Moment hierarchy for the spin-1/2 XXZ model on a bond-depleted simple cubic lattice, J = (1, 1, 1, −0.3), Δ = 2

Spins 1/2 with Pauli matrices X, Y, Z sit on an infinite simple cubic lattice with 1/12 of its bonds removed. Its 3D cell has four sites (A, B1, B2, C), and A(1,0,0) is A shifted by (1,0,0) cells. Each cell's eleven bonds form four symmetry classes:
class 1, J₁ = 1: A–A(1,0,0) (making chains)
class 2, J₂ = 1: B1–B1(1,0,0), B2–B2(1,0,0) (making chains)
class 3, J₃ = 1: A–B1, A–B1(0,0,−1), A–B2, A–B2(0,1,0) (making sheets)
class 4, J₄ = −0.3: B1–C, B1–C(0,1,0), B2–C, B2–C(0,0,−1) (making sheets)
H = Σ J (XᵢXⱼ + YᵢYⱼ + Δ ZᵢZⱼ) counts each bond once, with Δ = 2. Bound the ground-state energy per site, e.

Bounds and proved ranges are rounded outwards (lower ends down, upper ends up). Gaps and percentages come from the printed numbers.

Let t₁, t₂, t₃, t₄ be the means of ⟨XX + YY⟩ over each class and z₁, z₂, z₃, z₄ those of ⟨ZZ⟩ over each class. Then e = 0.25 t₁ + 0.5 t₂ + t₃ − 0.3 t₄ + 0.5 z₁ + z₂ + 2z₃ − 0.6 z₄. Averaged over spin rotations about z, a bond has ⟨XX⟩ = ⟨YY⟩ = t/2. One bond splits into blocks with ZZ = −1 and 1, with levels −4, 0, 2 in classes 1, 2 and 3; 0, 1.2, −0.6 in class 4. Term by term, e ≥ −(7/4) × 4 − 0.6 = −7.6000.

Any state bounds e from above. These repeat a unit along the given cell vectors, perhaps with commuting or disjoint gates on top, so that interval arithmetic can evaluate them on the infinite lattice.
optimized unit | repeated by | e ≤
eight unentangled spins | (2,0,0) (0,1,0) (0,0,1) | −4.1 + 10⁻⁶
eight spins with 22 commuting gates exp(−iθSᶻSᶻ), one a bond, in local axes | (2,0,0) (0,1,0) (0,0,1) | −4.3037
one 16-site cluster | (2,0,1) (2,0,−1) (0,1,0) | −4.2286
one 16-site cluster joined by four 4-site gates | (2,0,0) (0,1,0) (0,0,2) | −4.2948

The matrix ⟨P†Q⟩ over any list of operators is positive semidefinite in every state. A ground state averaged over symmetries keeps its energy, so entries can be equated under translations and 16 point operations, and many vanish or coincide by spin symmetries and time reversal. Optimizing over the remaining entries, or moments, is a semidefinite program, whose dual certificate is verified in interval arithmetic. Lists are centred on A, B1 and C, with 1 included, and reach is the sum of an operator's sites' distances from the centre, in bonds. For example, with A, A(1,0,0), B1, A(−1,0,0) as sites 0 to 3, the matrix's real part includes
P \ Q | X₀ | X₁ | X₂ | iZ₀Y₂ | iZ₀Y₃
X₀ | 1 | (1/2)t₁ | (1/2)t₃ | (1/2)t₃ | (1/2)t₁
X₁ | (1/2)t₁ | 1 | ⟨X₁X₂⟩ | 0 | 0
X₂ | (1/2)t₃ | ⟨X₁X₂⟩ | 1 | −z₃ | 0
iZ₀Y₂ | (1/2)t₃ | 0 | −z₃ | 1 | ⟨X₁X₂⟩
iZ₀Y₃ | (1/2)t₁ | 0 | 0 | ⟨X₁X₂⟩ | 1

rung | operators added (how many at each centre) | moments | e ≥ | relative gap to −4.3037 | seconds
1 | X, Y, Z to reach 1 (21+21+15); H's own bond strings to reach 1 (18+18+12) | 28 | −4.5079 | 4.7% | <0.1
2 | X, Y, Z to reach 2 (75+75+63) | 106 | −4.5079 | 4.7% | <0.1
3 | other Pauli strings on bonds to reach 1 (36+36+24) | 106 | −4.3549 | 1.2% | <0.1
4 | products of spins two steps apart to reach 2 (297+297+198) | 1066 | −4.3302 | 0.62% | 0.9
5 | three-spin products to reach 2 (405+405+162) | 1066 | −4.3186 | 0.35% | 1
6 | X, Y, Z to reach 3 (189+189+177); H's own bond strings to reach 3 (108+96+72); other Pauli strings on bonds to reach 3 (216+192+144) | 4445 | −4.3132 | 0.22% | 29
Three-spin products live on connected triples.

Starting from rung 5's −4.3186, each group of operators is either dropped or extended by one shell, and the extensions' gains were used to choose rung 6:
operators | e ≥ if dropped | next reach (how many) | moments | e ≥ if extended
X, Y, Z | −4.3186 | 3 (189+189+177) | 3150 | −4.3172
H's own bond strings | −4.3186 | 3 (108+96+72) | 2265 | −4.3158
other Pauli strings on bonds | −4.3186 | 3 (216+192+144) | 2439 | −4.3141
products of spins two steps apart | −4.3373 | not run | – | –
three-spin products | −4.3302 | not run | – | –
Dropping products of spins two steps apart costs most, 0.0187 or 126% of that rung's gap. Of the extensions that were run, that of other Pauli strings on bonds gains most, 0.0045 or 30% of that rung's gap. Adding other Pauli strings on bonds gained 0.153 at first, but none of that is lost by dropping them now.

Rung 6 raises the −7.6000 found by hand to −4.3132, with a separate certificate that isn't printed. So −4.3132 ≤ e ≤ −4.3037, which is 0.2037 to 0.2132 below the unentangled state's −4.1. Quantum Monte Carlo on 1440 sites at temperature 1/10 gives an uncertified −4.3102 ± 0.0007. Minimizing and maximizing a mean under rung 5 and e ≤ −4.3037 bounds it too.
symmetry-averaged mean | rung 6, uncertified | best trial state | proved range
t₁ | −0.209 | −0.187 | −0.372 to −0.063
t₂ | −0.285 | −0.261 | −0.425 to −0.168
t₃ | −0.238 | −0.217 | not run
t₄ | 0.006 | 0.000 | not run
z₁ | −0.934 | −0.942 | not run
z₂ | −0.952 | −0.958 | not run
z₃ | −0.942 | −0.949 | not run
z₄ | 0.962 | 0.970 | 0.906 to 0.981
XX on A–C (2 steps) | −0.010 | not run | −0.068 to 0.051
XX on A–B1(1,0,0) (2 steps) | 0.017 | not run | 0.002 to 0.042
XX on A–C(1,0,0) (3 steps) | 0.005 | not run | −0.039 to 0.049
XX on A–B1(0,1,0) (3 steps) | −0.007 | not run | not run
XX on A–B1(1,1,0) (4 steps) | 0.011 | not run | not run

At other values of Δ, rung 5 and a state with commuting gates, its repeating unit and angles chosen afresh for each row, give these bounds, beside some of the rung's uncertified means:
Δ | e ≥ | e ≤ | relative gap | z₁ | z₂ | z₃ | z₄ | XX on A–C
0.5 | −2.3687 | −2.2726 | 4.2% | −0.16 | −0.24 | −0.19 | −0.05 | −0.47
1 | −2.6022 | −2.4235 | 7.4% | −0.41 | −0.49 | −0.44 | 0.28 | −0.29
1.5 | −3.3776 | −3.3401 | 1.1% | −0.86 | −0.90 | −0.88 | 0.90 | −0.03
2.5 | −5.2975 | −5.2899 | 0.14% | −0.96 | −0.97 | −0.96 | 0.97 | −0.01
3 | −6.2928 | −6.2883 | 0.072% | −0.97 | −0.98 | −0.97 | 0.98 | −0.01
4 | −8.3064 | −8.3044 | 0.024% | −0.98 | −0.99 | −0.99 | 0.99 | −0.003